Bottom of the lowest band, from local energies, in a hexagonal lattice with space group P6₃mc

A particle in the infinite continuum has H = −∇² + V, where

V = −0.2 C₁ + 0.2 C₂
C₁ = sin 2z
C₂ = [sin x − sin y − sin(x − y)] sin z

The coordinates are the phases bᵢ·r of the cell's reciprocal basis, so ∇² = ∂x² + ∂x∂y + ∂y² + 0.25∂z², with energies in units of ħ²b₁²/2m. Reciprocal vectors G = (h, j, l) have integer entries, and |G|² = h² + hj + j² + 0.25l². Bound the least energy E₀, which is measured from V's mean.

Bounds and percentage ranges are rounded outwards (lower limits down, upper ones up). Percentages come from the printed numbers.

Term by term V ≥ −(0.2×1 + 0.2×3) = −0.8, and subdividing the cell proves V ≥ v = −0.625. To improve on E₀ ≥ −0.625, write H = (∇ + ∇S)†·(∇ + ∇S) + ε, with S real and periodic. Here ε = V + ∇²S − |∇S|² is the local energy of exp(−S). The first term is nonnegative and annihilates exp(−S), so min ε ≤ E₀ ≤ max ε (Barta).

Build S from C₁ and C₂. Each symmetrized wave C below has −∇²C = tC, so its coefficient in ∇Cᵢ·∇Cⱼ is that in CᵢCⱼ times (tᵢ + tⱼ − t)/2.

wave | t | size at most
C₁ | 1 | 1
C₂ | 1.25 | 3
C₃ = cos x + cos y + cos(x − y) | 1 | 3
C₄ = cos 2z | 1 | 1
C₅ = [sin x − sin y − sin(x − y)] cos z | 1.25 | 3
C₆ = [cos x + cos y + cos(x − y)] cos 2z | 2 | 3
C₇ = cos(2x − y) + cos(x − 2y) + cos(x + y) | 3 | 3
C₈ = [sin x − sin y − sin(x − y)] cos 3z | 3.25 | 3
C₉ = cos 2x + cos 2y + cos(2x − 2y) | 4 | 3
C₁₀ = [cos(2x − y) + cos(x − 2y) + cos(x + y)] cos 2z | 4 | 3
C₁₁ = cos 4z | 4 | 1
C₁₂ = [cos 2x + cos 2y + cos(2x − 2y)] cos 2z | 5 | 3

C₁² = 1/2 − (1/2) C₁₁, so |∇C₁|² = 1/2 + (1/2) C₁₁
C₁C₂ = (1/2) C₅ − (1/2) C₈, so ∇C₁·∇C₂ = (1/4) C₅ + (1/4) C₈
C₂² = 3/4 − (1/2) C₃ − (3/4) C₄ + (1/2) C₆ + (1/2) C₇ − (1/4) C₉ − (1/2) C₁₀ + (1/4) C₁₂, so |∇C₂|² = 15/16 − (3/8) C₃ − (9/16) C₄ + (1/8) C₆ − (1/8) C₇ + (3/16) C₉ + (3/8) C₁₀ − (5/16) C₁₂

For S = s₁C₁ + s₂C₂, ε has mean −0.5 s₁² − 0.9375 s₂², and its terms include C₁ times −0.2 − s₁ and C₂ times 0.2 − 1.25 s₂.

The coefficients −0.2 and 0.16 would make ∇²S cancel V. Taking just that, S = −0.2 C₁ + 0.16 C₂ gives
ε = −0.044 + 0.0096 C₃ + 0.0144 C₄ + 0.016 C₅ − 0.0032 C₆ + 0.0032 C₇ + 0.016 C₈ − 0.0048 C₉ − 0.0096 C₁₀ − 0.02 C₁₁ + 0.008 C₁₂.
The waves add up to at most 0.24560 in size, so E₀ ≥ −0.2896.

Tuned for the true minimum, S = −0.14 C₁ + 0.15 C₂ gives
ε = −0.03089375 − 0.06 C₁ + 0.0125 C₂ + 0.0084375 C₃ + 0.01265625 C₄ + 0.0105 C₅ − 0.0028125 C₆ + 0.0028125 C₇ + 0.0105 C₈ − 0.00421875 C₉ − 0.0084375 C₁₀ − 0.0098 C₁₁ + 0.00703125 C₁₂.
Subdivision proves −0.1345 ≤ ε ≤ 0.080 everywhere.

Since min ε is concave in S, it can be maximized numerically, and then proved by subdivision. The listed waves join S in order of their terms' sizes in the last ε above. The shortfall is measured from the upper end of −0.04435 ≤ E₀ ≤ −0.04434, which Ritz's method and a Schur complement give in 794 fully symmetric functions (the ground state is positive, so it has that symmetry).

waves in S | rounded coefficients of C₁, C₂ | E₀ ≥ | relative shortfall | time
C₁ and C₂ | −0.14, 0.15 | −0.1341 | 202% | 70 ms
+ C₅, C₈ | −0.15, 0.14 | −0.1219 | 175% | 0.2 s
+ C₃, C₁₀, C₁₂ | −0.17, 0.16 | −0.0777 | 75% | 0.6 s
+ C₄, C₆, C₇, C₉, C₁₁ | −0.19, 0.16 | −0.0526 | 19% | 0.7 s
+ 12 more from the previous row's ε | −0.20, 0.16 | −0.0483 | 8.9% | 1.1 s

Second-order perturbation theory gives −0.2²×(1/2)/1 − 0.2²×(3/4)/1.25 ≈ −0.04400, which is provably too high, by 0.76% to 0.79% of |E₀|.

Scale V by λ, and compare the first row's bound and relative shortfall with those of the Schur complement on the 6 functions of least t, which lowers λV among the rest to a floor proved afresh for each λ. Barta's bounds use the unrounded coefficients.

λ | E₀ at most | floor of λV | rounded coefficients in S | Barta | Schur
0.25 | −0.00275147 | −0.157 | −0.046, 0.041 | −0.01011 (267%) | −0.00275162 (0.0055%)
1 | −0.04434 | −0.625 | −0.14, 0.15 | −0.1341 (202%) | −0.04451 (0.38%)
4 | −0.706 | −2.5 | −0.46, 0.35 | −1.161 (64%) | −0.977 (38%)
16 | −6.03 | −10 | −0.97, 0.85 | −6.81 (13%) | −9.34 (55%)

Barta's bound is the higher only at λ = 16.